Barta bounds for the 4fδ level of ClLi¹⁹⁺ at R = 0.4

An electron in ℝ³ has H = −½Δ − 17/r_A − 3/r_B in atomic units, with A and B fixed 0.4 apart. With ξ = (r_A+r_B)/0.4 and η = (r_B−r_A)/0.4, 4fδ is ρ²e^(2iφ)f(ξ)g(η), in cylindrical ρ and φ, where f has no node and g has one node. We enclose its energy E without any integral.

Bounds are rounded outwards (lower ones down, upper ones up). Gaps come from the printed bounds.

For E = −(25/2)p², 2r_Ar_B(H−E) acts on fg as the sum of
X = −(ξ²−1)∂² − 6ξ∂ + p²(ξ²−1) − 8ξ and Y = −(1−η²)∂² + 6η∂ + p²(1−η²) − 5.6η.
X's lowest eigenvalue α and Y's second β grow with p and cancel at 4fδ, so α + β ≥ 0 at some p proves E ≥ −(25/2)p². Barta's inequality, applied between the nodes, keeps them within the ranges of Xf/f and Yg/g for trial functions with the right numbers of nodes. These ratios have poles unless Xf and Yg vanish at the nodes.

From below, take p = 0.9995, t = (ξ−1)/(ξ+1) in [0,1), and f = (ξ+1)^(1.003) e^(−0.9995ξ)h(t). Then Xf/f has the term (1.999×4.003 − 8)ξ ≥ 0.001997, and the rest is −5.0140 − 3.0120t − [t(1−t)²h″ + (3 − 3.992t − 3.006t²)h′]/h. Put h = exp(∫v dt) with v = 0.407. That makes the rest
−6.2350 − 1.5529t + 1.5547t² − 0.1656t³,
whose turning and end values are −6.2350 at t = 0, −6.6464 at 0.55 and −6.3988 at 1. Adding the ξ term's 0.001997, α ≥ −6.645.
Put g = (η−0.226)exp(∫v dη) with v = ℓ + (η−0.226)(0.055 − 0.008η), where ℓ ≈ 0.7145 has the least degree that makes Yg vanish at 0.226. Then Yg/g = 0.9990 − 5.6η − 0.9990η² − (1−η²)(0.5497 + 0.0638η − 0.0080η² − 0.0009η³ + (6×10⁻⁵)η⁴) + 6η(0.7021 + 0.0568η − 0.008η²) − (−6.2130 − 1.4450η − 0.11η² + 0.016η³), the last bracket coming from differentiating the factor (η−0.226). That is
6.6623 − 0.0064η + 0.0096η² + 0.0007η³ − 0.0081η⁴ − 0.0009η⁵ + (6×10⁻⁵)η⁶,
whose turning and end values are 6.6704 at η = −1, 6.6706 at −0.93 and 6.6572 at 1. So β ≥ 6.657, α + β ≥ 0.012, and E ≥ −(25/2)(0.9995)² ≥ −12.488. Here and below, coefficients are shown rounded, but each step and value uses the exact ones.

From above, take p = 0.98, and f = (ξ+1)^(1.08) e^(−0.98ξ)h(t). Then Xf/f has the term (1.96×4.08 − 8)ξ ≤ −0.0032, and the rest is −5.357 − 3.326t − [t(1−t)²h″ + (3 − 3.76t − 3.16t²)h′]/h. Put h = exp(∫v dt) with v = 0.48. That makes the rest
−6.797 − 1.752t + 1.978t² − 0.230t³,
whose turning and end values are −6.797 at t = 0, −7.208 at 0.48 and −6.802 at 1. Adding the ξ term's −0.0032, α ≤ −6.80.
Put g = (η−0.23)exp(∫v dη) with v = ℓ + (η−0.23)(0.05 − 0.01η), where ℓ ≈ 0.729 has the least degree that makes Yg vanish at 0.23. Then Yg/g = 0.960 − 5.6η − 0.960η² − (1−η²)(0.566 + 0.055η − 0.012η² − 0.001η³ + 0.0001η⁴) + 6η(0.717 + 0.052η − 0.01η²) − (−6.235 − 1.477η − 0.1η² + 0.02η³)
= 6.629 + 0.124η + 0.031η² − 0.024η³ − 0.012η⁴ − 0.001η⁵ + 0.0001η⁶,
which runs from 6.550 at η = −1 to 6.748 at 1. So β ≤ 6.75, α + β ≤ −0.05, and E ≤ −(25/2)(0.98)² ≤ −12.00.

At p = 0.9995, α's floor −6.645 becomes −8.03 without the coefficient 0.407. At p = 0.9995, β's floor 6.657 becomes 5.18 with the node 0.226 at 0.176, 5.40 with the node 0.226 at 0.276, 6.26 without the coefficient 0.055 and 6.611 without the coefficient −0.008. Without (ξ+1)^(1.003), Xf/f would fall like −2.003ξ and give no bound.

Tuning p, the nodes and the polynomials in the two exponents, of the listed degrees in t and η, gives these bounds on E. It starts from a fit to the finite-difference results below. The slack is how far the floors lie under α and β at the true p.
degrees | lower | upper | gap/(−E) | slack under α, β | time
0, 1 | −13.9 | −10.4 | 28% | 1, 0.4 | 40 ms
0, 2 | −13.6 | −10.5 | 25% | 1, 0.02 | 60 ms
1, 3 | −12.47 | −12.15 | 2.6% | 0.02, 0.001 | 0.1 s
1, 4 | −12.47 | −12.15 | 2.6% | 0.02, 3×10⁻⁶ | 0.2 s
2, 5 | −12.4534 | −12.4461 | 0.059% | 0.003, 1×10⁻⁶ | 0.1 s
3, 7 | −12.45058 | −12.44975 | 0.0067% | 0.0001, <10⁻⁶ | 0.2 s
4, 9 | −12.450502 | −12.450464 | 0.00031% | 2×10⁻⁵, <10⁻⁶ | 0.3 s

Finite differences, uncertified, give E ≈ −12.4505 and α = −β ≈ −6.662, with g vanishing at η ≈ 0.226.